Spectral gap of a quantum graph with 13 vertices and 20 wires

The wires are AB, AC, AI, AJ, BD, BL, CE, CM, DG, DH, EF, EG, EJ, FH, FI, FK, GJ, GK, HJ, IK of length 1. The Hamiltonian is −d²/dx², with ψ continuous and outgoing slopes that add up to zero at each vertex, so λ₁ = 0. Bound the gap λ₂. How far does it rise when two vertices are merged?

Bounds are rounded outwards (lower ones down, upper ones up). Percentages and ratios come from the printed bounds.

Cutting BL or CM disconnects the graph, so rearrangement compares it only with an interval of the same length 20 (Nicaise): λ₂ ≥ π²/400 ≥ 0.0246.

From above, take ψ linear on each wire, with A = 1, B = 7, C = −2, D = 3, E = −2, F = −2, G = −1, H = 0, I = −2, J = −1, K = −2, L = 10, M = −3.

wire | ℓ | ∫ψ′² | ∫ψ | ∫ψ²
AB | 1 | 36 | 4 | 19
AC | 1 | 9 | −1/2 | 1
AI | 1 | 9 | −1/2 | 1
AJ | 1 | 4 | 0 | 1/3
BD | 1 | 16 | 5 | 79/3
BL | 1 | 9 | 17/2 | 73
CE | 1 | 0 | −2 | 4
CM | 1 | 1 | −5/2 | 19/3
DG | 1 | 16 | 1 | 7/3
DH | 1 | 9 | 3/2 | 3
EF | 1 | 0 | −2 | 4
EG | 1 | 1 | −3/2 | 7/3
EJ | 1 | 1 | −3/2 | 7/3
FH | 1 | 4 | −1 | 4/3
FI | 1 | 0 | −2 | 4
FK | 1 | 0 | −2 | 4
GJ | 1 | 0 | −1 | 1
GK | 1 | 1 | −3/2 | 7/3
HJ | 1 | 1 | −1/2 | 1/3
IK | 1 | 0 | −2 | 4
all | 20 | 117 | −1/2 | 162

With its mean removed, λ₂ ≤ 117/(162 − (−1/2)²/20) = 9360/12959 ≤ 0.7223.

On all such functions, ∫ψ′² − 0.69∫ψ² has the diagonal (3.08, 2.31, 2.31, 2.31, 3.08, 3.08, 3.08, 2.31, 2.31, 3.08, 2.31, 0.77, 0.77) and the off-diagonals −1.115 for ℓ = 1. Of its pivots 3.08, 1.91, 1.82, 1.63, 2.38, 2.56, 1.57, 0.283, −4.72, 17.0, 2.12, 0.045, 0.105, one is negative, so these functions' gap exceeds 0.69. The rest of a general ψ vanishes at the vertices, adds its energy without a cross term, and costs at least π². By Cauchy–Schwarz, 1/λ₂ ≤ 1/0.69 + 1/π², so λ₂ ≥ 0.6449. Dividing the wires into equal elements, the same two arguments give:

length | nodes | lower | upper | width/upper | time
1 | 13 | 0.665 | 0.714 | 6.9% | 2 ms
1/2 | 33 | 0.672 | 0.685 | 1.9% | 3 ms
1/4 | 73 | 0.6743 | 0.6773 | 0.44% | 7 ms
1/8 | 153 | 0.67470 | 0.67543 | 0.11% | 20 ms

On a wire of length ℓ, a solution of energy k² is fixed by its end values, which allows an exact count. The number of levels below k² is Σ⌊kℓ/π⌋ plus the number of negative Gaussian pivots of the vertex matrix with diagonal Σ cot kℓ and off-diagonals −1/sin kℓ.

Here every kℓ is below π, so only the pivots count.

k | pivots, A to M | count
0.82148 | 3.72, 2.29, 2.18, 1.94, 2.85, 3.07, 1.80, 0.114, −23.8, 16.9, 2.46, 0.011, 3.2×10⁻⁵ | 1
0.82149 | 3.72, 2.29, 2.18, 1.94, 2.85, 3.07, 1.80, 0.114, −23.8, 16.9, 2.46, 0.011, −0.00038 | 2

The count alone gives 0.674829 ≤ λ₂ ≤ 0.674846, and its lower bound is 27 times the first one.

Merging is one constraint, so the new gap lies between λ₂ and λ₃. The same count gives λ₃ ≤ 0.7428, and is repeated for eight of the 78 pairs, starting where the trial ψ differs most.

merged | trial ψ at its vertices | new λ₂ ≥ | new λ₂ ≤ | change of midpoint
L with M | 10, −3 | 0.71946 | 0.71947 | +6.6%
B with C | 7, −2 | 0.72141 | 0.72142 | +6.9%
C with D | −2, 3 | 0.69230 | 0.69231 | +2.6%
A with F | 1, −2 | 0.69364 | 0.69365 | +2.8%
F with H | −2, 0 | 0.71123 | 0.71124 | +5.4%
E with M | −2, −3 | 0.67536 | 0.67537 | +0.08%
K with M | −2, −3 | 0.67499 | 0.67500 | +0.02%
I with K | −2, −2 | 0.67676 | 0.67677 | +0.29%

Among these, the largest rise is 6.9%, for B with C.